Relaxation rate of a birth–death process with saturable gain

A count n = 0, 1, 2, … rises by one at rate b(n) = 0.2n(n − 1) + 16(n + 1)/(n + 3) (pairwise autocatalysis + saturable gain) and falls by one at rate d(n) = n + 0.02n(n − 1)(n − 2) (decay + three-body loss). Bound the generator's gap Δ, with no cut-off on n.

Bounds are rounded outwards (lower ones down, upper ones up), and the constant B in Hardy's inequality is rounded up. Percentages come from the printed bounds.

For any observable f, the differences f(n+1) − f(n) decay under a tridiagonal matrix whose row n is −d(n), a(n) = b(n) + d(n+1), −b(n+1). Constants drop out, so its lowest level is Δ. A positive trial vector with successive ratios v(n) gives Chen's Barta-type bound Δ ≥ inf κ(n), κ = a(n) − d(n)/v(n−1) − b(n+1)v(n).
With v = 1, κ = (3n⁴ − 2n³ − 75n² + 74n − 1000)/[50(n + 3)(n + 4)], and runs −5/3, −1, −56/75, −0.602, −79/175, −11/45, …. Its least value is at n = 0, and gives no bound.

From π(n+1)/π(n) = b(n)/d(n+1), the equilibrium π runs 0.000046, 0.00025, 0.00098, 0.0031, 0.0083, 0.019, 0.035, 0.058, 0.084, 0.107, 0.121, 0.124, 0.116, 0.098, 0.077, 0.056, 0.038, 0.024, 0.014, 0.0079, 0.0042, 0.0021, …, with median 11. Hardy's inequality gives Δ ≥ 1/(4B), where B is the largest product of a tail's probability and the resistance Σ1/(πb) between it and the median. From the unrounded π, the largest on each side are 0.125 × 1.90 for n ≤ 7 and 0.225 × 0.665 for n ≥ 14. So Δ ≥ 1/(4 × 0.238) ≥ 1.05.

To force κ ≥ x, take p(n) = b(n+1)v(n) from the pivots p(n) = a(n) − x − b(n)d(n)/p(n−1). Long values of b, d and a are shown to five digits, but used unrounded:
n | b | d | a | p at x = 2.45, rounded down | at 2.46, up
0 | 16/3 | 0 | 19/3 | 3.8833 | 3.8734
1 | 8 | 1 | 10 | 5.4898 | 5.4747
2 | 10 | 2 | 13.12 | 7.0268 | 7.0069
3 | 178/15 | 3.12 | 1226/75 | 8.6276 | 8.6028
4 | 484/35 | 4.48 | 701/35 | 10.397 | 10.368
5 | 16 | 6.2 | 24.4 | 12.408 | 12.373
6 | 166/9 | 8.4 | 1334/45 | 14.707 | 14.663
7 | 21.2 | 11.2 | 35.92 | 17.325 | 17.267
8 | 1336/55 | 14.72 | 43.371 | 20.282 | 20.204
9 | 416/15 | 19.08 | 782/15 | 23.593 | 23.483
10 | 410/13 | 24.4 | 4052/65 | 27.271 | 27.109
11 | 250/7 | 30.8 | 2594/35 | 31.328 | 31.078
12 | 604/15 | 38.4 | 6569/75 | 35.78 | 35.374
13 | 45.2 | 47.32 | 102.88 | 40.651 | 39.956
14 | 4294/85 | 57.68 | 2042/17 | 45.987 | 44.731
15 | 506/9 | 69.6 | 6274/45 | 51.881 | 49.483
16 | 1184/19 | 83.2 | 15287/95 | 58.531 | 53.679
17 | 68.8 | 98.6 | 184.72 | 66.371 | 55.886
18 | 7946/105 | 115.92 | 210.96 | 76.334 | 51.527
19 | 4562/55 | 135.28 | 13186/55 | 90.298 | 19.519
20 | 2084/23 | 156.8 | 271.21 | 111.41 | −459.12
21 | 296/3 | 180.6 | 4582/15 | – | –
As p(20) ≥ b(21), continue with v = 1. Then κ(21 + j) − 2.45 ≥ (6j⁴ + 500j³ + 15229j² + 198815j + 917800)/[100(j + 24)(j + 25)] ≥ 0, so Δ ≥ 2.45. The pivot −459.12 shows that a finite block has a level at or below 2.46, so Δ ≤ 2.46.

The same two tests, with x optimized:
pivots kept | tail v | Δ ≥ | Δ ≤ | width over the best upper bound | seconds
4 | 1 | none | 3.77 | – | 0.1
8 | 1 | 0.157 | 3.10 | 120% | 0.1
12 | 1 | 1.62 | 2.74 | 46% | 0.1
15 | 1 | 2.30 | 2.57 | 11% | 0.1
19 | 1 | 2.4464 | 2.468 | 0.88% | 0.1
23 | 1 | 2.45328 | 2.45419 | 0.037% | 0.1
27 | 1 | 2.45349 | 2.45352 | 0.0012% | 0.1

So 2.45349 ≤ Δ ≤ 2.45352, a width of 0.0012% of the upper bound. Hardy reaches 43% of that bound. The test function n has ⟨b⟩/Var n ≈ 38.3/10.4, about 1.50 times that bound (uncertified).